Dicke model of 10 qubits with a direct dipole coupling

N = 10 qubits with Pauli matrices X, Y, Z couple to an untruncated mode through q = a + a† and y = ΣXᵢ/√N. In units of a's quantum,
H = a†a + 0.5ΣZᵢ + 0.3qy + 0.1y².
Enclose the ground energy E over all spin sectors, and ⟨q²⟩.

Bounds are rounded outwards (lower ones down, upper ones up), and product states' energies are rounded up. Gaps come from the printed numbers.

With |A|² = A†A, a†a = |a − a†|²/4 + q²/4 − 1/2, so the commuting coordinates x = (q, y) have the potential xᵀKx/4, with K = [1, 0.6; 0.6, 0.4]. The qubits' splitting is Δ = 1. If their total spin were an oscillator (Holstein–Primakoff), the squared frequencies would be the eigenvalues of diag(1, 1)(K + diag(0, 1)), so z² − 2.4z + 1.04 = 0 and z ≈ 0.568, 1.83. The unrounded roots estimate E as (Σ√z − 2)/2 − 5 ≈ −4.946481. A product state with ⟨X⟩ = 0, and each mode in its best Gaussian state, gives E ≤ −4.900000. Ritz's method on 891 permutation-symmetric states about it gives E ≤ −4.946439, a gain of C ≈ 0.0464.

From below, subtract |A|²/4 for one operator A on each mode and each qubit, as if the ground state were a Gaussian in x.
For a: A = (a − a†) + 0.958q + 0.287y. Its commutator leaves (0.958 − 1)/2 = −0.021.
For a qubit: A = −icY + 0.988(X − y/√10) + (0.286q + 1.137y)/√10. Its own X has the weight 0.988 + (1.137 − 0.988)/10 = 1.0029, so c = 1/1.0029 ≈ 0.9971084 makes the commutator supply 0.5Z. In the sum over the group, Σ(X − y/√N)² = N − y² and its cross terms cancel, so the group costs 10(c² + 0.988²)/4 ≤ 4.925923.
Let W's rows be the linear forms in x that end each A. What is left of K is
K + diag(0, 0.988²) − WᵀW = [0.00044, −0.000128; −0.000128, 0.001006].
That is positive semidefinite, with the nonzero pivots 4.4e-4, 9.7e-4, so E ≥ −0.021 − 4.925923 = −4.946923.

With more digits, and with parts of W left out:
restriction | lower bound | gap/C | time
no x in the mode's A (adiabatic) | −5.408 | 9.9 | 9 ms
W diagonal | −5.232 | 6.2 | 8 ms
no q in the qubits' A | −4.991 | 0.96 | 8 ms
no y in the mode's A | −4.979 | 0.70 | 8 ms
no restriction | −4.946539 | 0.0022 | 8 ms
The oscillator estimate lies inside the enclosure.

Re-optimized squares give H + 0.01q² ≥ −4.9354 and H − 0.01q² ≥ −4.957976. Subtracting E ≤ −4.946439 and dividing shows 1.1039 ≤ ⟨q²⟩ ≤ 1.1537 in the ground state, where a's vacuum has 1.

With one thing changed, and C taken afresh in each row:
change | product state's ⟨X⟩ | its energy | oscillator estimate | E | gap/C
mode–qubit couplings × 0.25 | 0 | −4.900000 | −4.910581 | [−4.910022, −4.910010] | 0.0012
× 0.5 | 0 | −4.900000 | −4.917283 | [−4.916849, −4.916829] | 0.0012
× 0.75 | 0 | −4.900000 | −4.928948 | [−4.928722, −4.928680] | 0.0015
× 1.5 | 0 | −4.90000 | −5.00800 | [−5.00856, −5.00777] | 0.0073
× 2 | 0.378 | −4.914 | unstable | [−5.179, −5.157] | 0.091
each N × 4 | 0 | −19.900000 | −19.946481 | [−19.946496, −19.946470] | 5.6e-4
each N × 20 | 0 | −99.9000000 | −99.9464812 | [−99.9464846, −99.9464790] | 1.2e-4